The first gap of a non-separable three-dimensional optical lattice, without searching the zone

An atom in the infinite continuum has H = −(∂x² + 1.5∂y² + ∂z²) + V, of period 2π in each coordinate, with

V = −0.6 C₁ − 0.6 C₂ − 0.6 C₃ − 0.2 C₄ − 0.2 C₅ − 0.2 C₆
C₁ = cos x
C₂ = cos y
C₃ = cos z
C₄ = cos x cos y
C₅ = cos x cos z
C₆ = cos y cos z

All quantities are dimensionless, and Eₙ(k) is the nth Bloch level. Bound Δ = min E₂(k) − max E₁(k).

Bounds are rounded outwards (lower ones down, upper ones up). Percentages and bounds on Δ come from the printed numbers.

First compare with separable potentials. For factors in [−1, 1], a product falls short of 1 by at most the sum of their shortfalls, and is at most the mean of their squares. Both bounds are exact at the origin:

−1 + cos x + cos y ≤ C₄ ≤ 1/2 + (1/4) cos 2x + (1/4) cos 2y
−1 + cos x + cos z ≤ C₅ ≤ 1/2 + (1/4) cos 2x + (1/4) cos 2z
−1 + cos y + cos z ≤ C₆ ≤ 1/2 + (1/4) cos 2y + (1/4) cos 2z
V ≥ V₋ = −0.3 − 0.6 cos x − 0.1 cos 2x − 0.6 cos y − 0.1 cos 2y − 0.6 cos z − 0.1 cos 2z
V ≤ V₊ = 0.6 − cos x − cos y − cos z

Their bands are sums of one-dimensional bands, whose edges are periodic or antiperiodic levels. Leaving out the constants:

axis | V₋: band 1 starts above | V₋: band 2 starts above | V₊: band 1 ends below
x | −0.170 | 0.512 | −0.347
y | −0.119 | 0.651 | −0.195
z | −0.170 | 0.512 | −0.347

So E₁ ≤ 0.6 − 0.347 − 0.195 − 0.347 = −0.289 and, exciting along x, E₂ ≥ −0.3 + 0.512 − 0.119 − 0.17 = −0.077. That proves Δ ≥ 0.212.

Next put walls at x, y, z = ±π. Every Bloch state is allowed by free (Neumann) walls, and every state within hard (Dirichlet) walls obeys any Bloch condition. So at all k, E₂ is at least the second free level N₂, and E₁ at most the first hard level D₁. The box's states separate by parity. Term by term, V ≥ v = −(0.6×1 + 0.6×1 + 0.6×1 + 0.2×1 + 0.2×1 + 0.2×1) = −2.4.

The factor cosⁿ(x/2) vanishes on the walls, and has ⟨−∂x²⟩ = n²/(8n − 4) and ⟨cos hx⟩ = n!²/[(n − h)!(n + h)!]. The product with n = 2, 2 and 2 has kinetic energy 1/3 + 1/2 + 1/3, and ⟨C₁⟩ = 2/3, ⟨C₂⟩ = 2/3, ⟨C₃⟩ = 2/3, ⟨C₄⟩ = 4/9, ⟨C₅⟩ = 4/9 and ⟨C₆⟩ = 4/9. So D₁ ≤ −0.300, which with the bound from V₋ gives Δ ≥ 0.223.

N₂ is the least of the second all-even free level and the other parities' lowest ones.

In large bases of sines and cosines, Ritz's method and a Schur complement, with V ≥ −2.4 on the omitted functions, give:

walls | first function | its energy | lowest level | second level
free | 1 | 0 | [−0.568, −0.567] | [0.809, 0.810]
free | sin(z/2) | 0.55 | [0.23578, 0.23579] | –
free | sin(y/2) | 0.675 | [0.345, 0.346] | –
free | sin(x/2) | 0.55 | [0.23578, 0.23579] | –
free | sin(y/2) sin(z/2) | 1.175 | [1.014, 1.015] | –
free | sin(x/2) sin(z/2) | 1.05 | [0.900, 0.901] | –
free | sin(x/2) sin(y/2) | 1.175 | [1.014, 1.015] | –
free | sin(x/2) sin(y/2) sin(z/2) | 1.625 | [1.557, 1.558] | –
hard | cos(x/2) cos(y/2) cos(z/2) | −0.175 | [−0.36477, −0.36476] | –

So N₂ ≥ 0.23578, from the sin(x/2) level, D₁ ≤ −0.36476, and Δ ≥ 0.60054. Conversely, E₂ ≤ 0.23579 at k = (1/2, 0, 0) and E₁ ≥ −0.36477 at (1/2, 1/2, 1/2), so Δ ≤ 0.60056. Reflected in the walls, a box's states are Bloch states, and here the walls lose nothing within the precision. Smaller bases, with at least one function for each level, fall short of that upper bound on Δ as follows.

kinetic energy up to | free functions | N₂ ≥ | D₁ ≤ | Δ ≥ | relative shortfall | time
1 | 10 | −1.24 | −0.17 | −1.07 | 278% | 0.1 s
2.5 | 28 | −0.06 | −0.17 | 0.11 | 82% | 0.3 s
5 | 65 | 0.233 | −0.355 | 0.588 | 2.1% | 83 ms
10 | 158 | 0.23577 | −0.36469 | 0.60046 | 0.017% | 0.2 s
20 | 400 | 0.23578 | −0.36476 | 0.60054 | 0.0033% | 0.2 s

Moving one pair of walls to 0 and 2π gives N₂ ≥ −0.521 and D₁ ≤ 0.449 for x; N₂ ≥ −0.45 and D₁ ≤ 0.475 for y; N₂ ≥ −0.521 and D₁ ≤ 0.449 for z. Each of these fails to separate the bands.